The Neumann gap of a polyomino of 23 squares

· · · A · · ·
· B C D · E ·
· · F G H I ·
J · K L M N O
P Q R S T U ·
· · · V W · ·

With ∂ψ/∂n = 0 on the boundary of these 23 unit squares, the continuum −∇² has λ₁ = 0. Bound λ₂. Does the Payne–Weinberger bound for convex regions survive?

Bounds are rounded outwards (lower ones down, upper ones up). Widths and ratios come from the printed bounds.

Let m be the mean of ψ on a square. Over adjacent pairs, Σ(m − m′)² ≤ ∫|∇ψ|², and the variance within the squares is at most ∫|∇ψ|²/π². Adding the variances between and within them gives 1/λ₂ ≤ 1/a + 1/π², where a is the gap of the squares' graph Laplacian.

Dropping CF, FK, HM, IN, RS, ST, TU and VW leaves a tree. Join every pair of squares by its path. By Cauchy–Schwarz, 23/a is at most the largest total length of the paths through one link.

link | smaller side | sizes | each side's summed distances to it | total length
GL | ABCDEFGHI | 9, 14 | 15, 32 | 9×14 + 14×15 + 9×32 = 624
LM | MNOTUW | 6, 17 | 8, 42 | 6×17 + 17×8 + 6×42 = 490
KL | JKPQR | 5, 18 | 10, 41 | 5×18 + 18×10 + 5×41 = 475
KR | JPQR | 4, 19 | 6, 59 | 4×19 + 19×6 + 4×59 = 426
DG | ABCD | 4, 19 | 4, 53 | 4×19 + 19×4 + 4×53 = 364
QR | JPQ | 3, 20 | 3, 78 | 3×20 + 20×3 + 3×78 = 354
MN | NOU | 3, 20 | 2, 62 | 3×20 + 20×2 + 3×62 = 286
GH | EHI | 3, 20 | 3, 55 | 3×20 + 20×3 + 3×55 = 285
PQ | JP | 2, 21 | 1, 98 | 2×21 + 21×1 + 2×98 = 259
HI | EI | 2, 21 | 1, 75 | 2×21 + 21×1 + 2×75 = 213
CD | BC | 2, 21 | 1, 73 | 2×21 + 21×1 + 2×73 = 209
MT | TW | 2, 21 | 1, 64 | 2×21 + 21×1 + 2×64 = 191
LS | SV | 2, 21 | 1, 53 | 2×21 + 21×1 + 2×53 = 169
JP | J | 1, 22 | 0, 119 | 22 + 119 = 141
EI | E | 1, 22 | 0, 96 | 22 + 96 = 118
BC | B | 1, 22 | 0, 94 | 22 + 94 = 116
TW | W | 1, 22 | 0, 85 | 22 + 85 = 107
NO | O | 1, 22 | 0, 83 | 22 + 83 = 105
NU | U | 1, 22 | 0, 83 | 22 + 83 = 105
AD | A | 1, 22 | 0, 75 | 22 + 75 = 97
SV | V | 1, 22 | 0, 74 | 22 + 74 = 96
FG | F | 1, 22 | 0, 60 | 22 + 60 = 82

So a ≥ 23/624 and λ₂ ≥ 0.0367. The full Laplacian has the diagonal (1, 1, 3, 3, 1, 3, 4, 3, 3, 1, 3, 4, 4, 4, 1, 2, 2, 3, 4, 4, 2, 2, 2). With 0.15 taken off it, the pivots are 0.850, 0.850, 1.67, 1.08, 0.850, 1.92, 1.66, 2.25, 1.23, 0.850, 1.79, 1.48, 1.38, 0.532, −1.03, 0.674, 0.365, 3.60, 5.12, 3.22, 0.273, 1.63, 0.349. Only O's is negative, so a > 0.15 and λ₂ ≥ 0.147. From above, try a bilinear ψ with these corner values:

 ·  ·  · −6 −6  ·  ·  ·
 · −5 −5 −5 −5 −7 −7  ·
 · −5 −4 −4 −4 −6 −6  ·
23 24  0 −1 −3 −5 −6 −6
23 20  7  2 −2 −4 −5 −6
22 18 10  2 −1 −3 −4  ·
 ·  ·  ·  0 −1 −1  ·  ·

Summed from A to W, ∫|∇ψ|² = (6 + 4 + 6 + 6 + 6 + 76 + 34 + 30 + 4 + 46 + 220 + 82 + 30 + 12 + 4 + 88 + 688 + 276 + 76 + 30 + 12 + 34 + 16)/6 = 893/3, ∫ψ² = (1092 + 814 + 732 + 732 + 1524 + 220 + 340 + 744 + 1192 + 18244 + 250 + 76 + 456 + 906 + 1192 + 15544 + 7144 + 1128 + 40 + 240 + 582 + 16 + 88)/36 = 13324/9 and ∫ψ = 0. Without its mean, ψ gives λ₂ ≤ 0.202. On triangles of diameter h, Crouzeix–Raviart elements with Liu's correction, and conforming linear ones, give these lower and upper bounds:

h | edges | lower | upper | width/upper | time
1 | 154 | 0.163 | 0.202 | 19% | 30 ms
1/2 | 584 | 0.173 | 0.189 | 8.5% | 30 ms
1/4 | 2272 | 0.1776 | 0.1837 | 3.3% | 60 ms
1/8 | 8960 | 0.1794 | 0.1818 | 1.3% | 0.4 s (also bounding λ₃ to λ₆)

The farthest corners are 7 apart across and 2 in height. For a convex region, Payne and Weinberger would give λ₂ ≥ π²/53 = 0.186. Here that is false: it is 1.02 times the upper bound 0.1818.